A moment hierarchy for spins 1 on a polyhedron of 12 triangles, 3 quadrilaterals and 1 hexagon

All 13 sites have spin s = 1. H = Σ J Sᵢ·Sⱼ over 27 bonds:
J = 1 on the path 1–2–…–13, 1–3, 1–10, 1–11, 2–4, 2–9, 3–5, 4–9, 5–7, 6–8, 6–9, 7–12, 8–12, 9–13, 10–13, 11–13
It has 1,594,323 states and 6 site symmetries. Enclose its ground-state energy E₀.

Bounds are rounded outwards (lower ones down, upper ones up). Gaps and percentages come from the printed bounds.

Luttinger–Tisza. As a matrix, J + diag(μ) ⪰ 0 for μ = 2.09 on {1,5,12}, 1.96 on {2,4,6,8,10,13}, 1.97 on {3,7,11} and 3.12 on {9}. Then H + ½Σ μSᵢ² is a sum of squares, and E₀ ≥ −½Σ μ s(s+1) = −½(3×2.09×2 + 6×1.96×2 + 3×1.97×2 + 3.12×2) ≥ −27.060. With s² instead, unentangled states have ⟨H⟩ ≥ −13.530.

Or split H into solvable pieces and their symmetry images, and add up the minima. S(A) sums the spins on the sites A:
  0.5 S(1,2,3)² ≥ 0; likewise S(1,10,11)², S(3,4,5)², S(5,6,7)², S(7,8,12)² and S(11,12,13)²
  0.5 S(2,4,9)² ≥ 0; likewise S(6,8,9)² and S(9,10,13)²
Subtract the squares' s(s+1) terms, 13.5×2 = 27. So E₀ ≥ −27.

From above, couple spins of sizes a and b to c (a ⊗ b → c), step by step. In a coupled state Sᵢ acts as gᵢS(A) (projection theorem), with g = 1 at first. Joining A to B adds the energy K times the product S(A)·S(B), where K = Σ J gᵢgⱼ over the bonds between them:
  Align S(1,9) to 2: g = 1/2.
  Align S(5,8) to 2: g = 1/2.
  Align S(11,13) to 2: g = 1/2, inner bonds 1×1 = 1.
  S₃ with S₄, 1 ⊗ 1 → 0: product (0 − 2 − 2)/2 = −2, K = 1, energy −2.
  S(1,9) with S₂, 2 ⊗ 1 → 1: product (2 − 6 − 2)/2 = −3, K = 2×1×(1/2) = 1, energy −3; g scales by (6 − 3)/2 = 3/2 and −1/2.
  S(11,13) with S₁₂, 2 ⊗ 1 → 1: product (2 − 6 − 2)/2 = −3, K = 2×1×(1/2) = 1, energy −3; g scales by (6 − 3)/2 = 3/2 and −1/2.
  S(1,2,9) with S₁₀, 1 ⊗ 1 → 1: product (2 − 2 − 2)/2 = −1, K = 2×1×(3/4) = 1.5, energy −1.5; g scales by 1/2 and 1/2.
  S(5,8) with S₇, 2 ⊗ 1 → 1: product (2 − 6 − 2)/2 = −3, K = 2×1×(1/2) = 1, energy −3; g scales by (6 − 3)/2 = 3/2 and −1/2.
  S(1,2,9,10) with S(11,12,13), 1 ⊗ 1 → 0: product (0 − 2 − 2)/2 = −2, K = 2×1×(3/8)×(3/4) + 2×1×(1/2)×(3/4) = 1.3125, energy −2.625.
  S(5,7,8) with S₆, 1 ⊗ 1 → 0: product (0 − 2 − 2)/2 = −2, K = 2×1×(3/4) + 1×(−1/2) = 1, energy −2.
So E₀ ≤ 1 − 2×2 − 3×3 − 1.5 − 2.625 = −16.125, with S = 0.

Matrix-product states of spin 0 keeping 10, 30, 100 and 141 multiplets (3 s) certify E₀ ≤ −18.457, −18.760, −18.806 and −18.806. From below, minimize ⟨H⟩ over moments that obey ⟨O†O⟩ ≥ 0 for O in a growing span of operators, and two commutator conditions that any ground state meets. Quadratics are Sᵢ·Sⱼ, Sᵢ×Sⱼ and the symmetric traceless tensors SᵢᵃSⱼᵇ (also with i = j). Gaps are relative to the best trial energy, −18.806:
  the identity and the 13 spins, which is Luttinger–Tisza with the best μ (17 moments, <0.1 s): E₀ ≥ −26.984, gap 43%
  + quadratics on the 27 bonds (232 moments, 0.1 s): E₀ ≥ −20.605, gap 9.6%
  + quadratics on 63 pairs within distance 2 (554 moments, 0.5 s): E₀ ≥ −20.276, gap 7.8%
  + quadratics on all 78 pairs (566 moments, 0.8 s): E₀ ≥ −20.156, gap 7.2%
  + ⟨[H, Sᵢ·Sⱼ×Sₖ]⟩ = 0 (566 moments, 0.8 s): E₀ ≥ −20.135, gap 7.1%
  + ⟨[O†, [H, O]]⟩ ≥ 0 (566 moments, 2 s): E₀ ≥ −19.970, gap 6.2%
  + Sᵢ(Sⱼ·Sₖ) and Sᵢ·Sⱼ×Sₖ on connected sites (4239 moments, 27 s): E₀ ≥ −19.418, gap 3.3%
So −1.4937 ≤ E₀/13 ≤ −1.4466. Entanglement gains at least −13.53 + 18.806 = 5.276, and the enclosure's width, 0.612, is 12% of that.

The quadratics gain 6.828 in reaching −20.156. That bound falls to −20.884 (11% of the gain lost) without Sᵢ·Sⱼ, falls to −24.185 (59% of the gain lost) without Sᵢ×Sⱼ and falls to −20.235 (1% of the gain lost) without the tensors.

Uncertified mean ⟨Sᵢ·Sⱼ⟩ in the last relaxation (trial state in brackets), for 42 of the 78 pairs:
  distance 1: −0.852 (−0.815) on 6 pairs like 1–2, −0.778 (−0.732) on 6 pairs like 1–3, −0.550 (−0.573) on 6 pairs like 2–3, −0.854 (−0.839) on 3 pairs like 2–4, −0.629 (−0.595) on 6 pairs like 2–9
  distance 2: 0.654 (0.677) on 6 pairs like 1–4, −0.044 (−0.151) on 3 pairs like 1–5
  distance 3: −0.002 (0.057) on 6 pairs like 1–6
The pieces' gap of 44% arises as the trial state's unrounded correlations give 0.5 S(1,2,3)² ≈ 0.88 against 0 and 0.5 S(2,4,9)² ≈ 0.97 against 0.

With ⟨H⟩ at most the trial energy, quadratics and commutators certify that in any ground state ⟨Sᵢ·Sⱼ⟩, averaged over the 6 pairs like 2–3, is in [−1.08, 0.083], which leaves its sign open. Likewise S(S+1) ≤ 6.9, so the total spin is at most 2.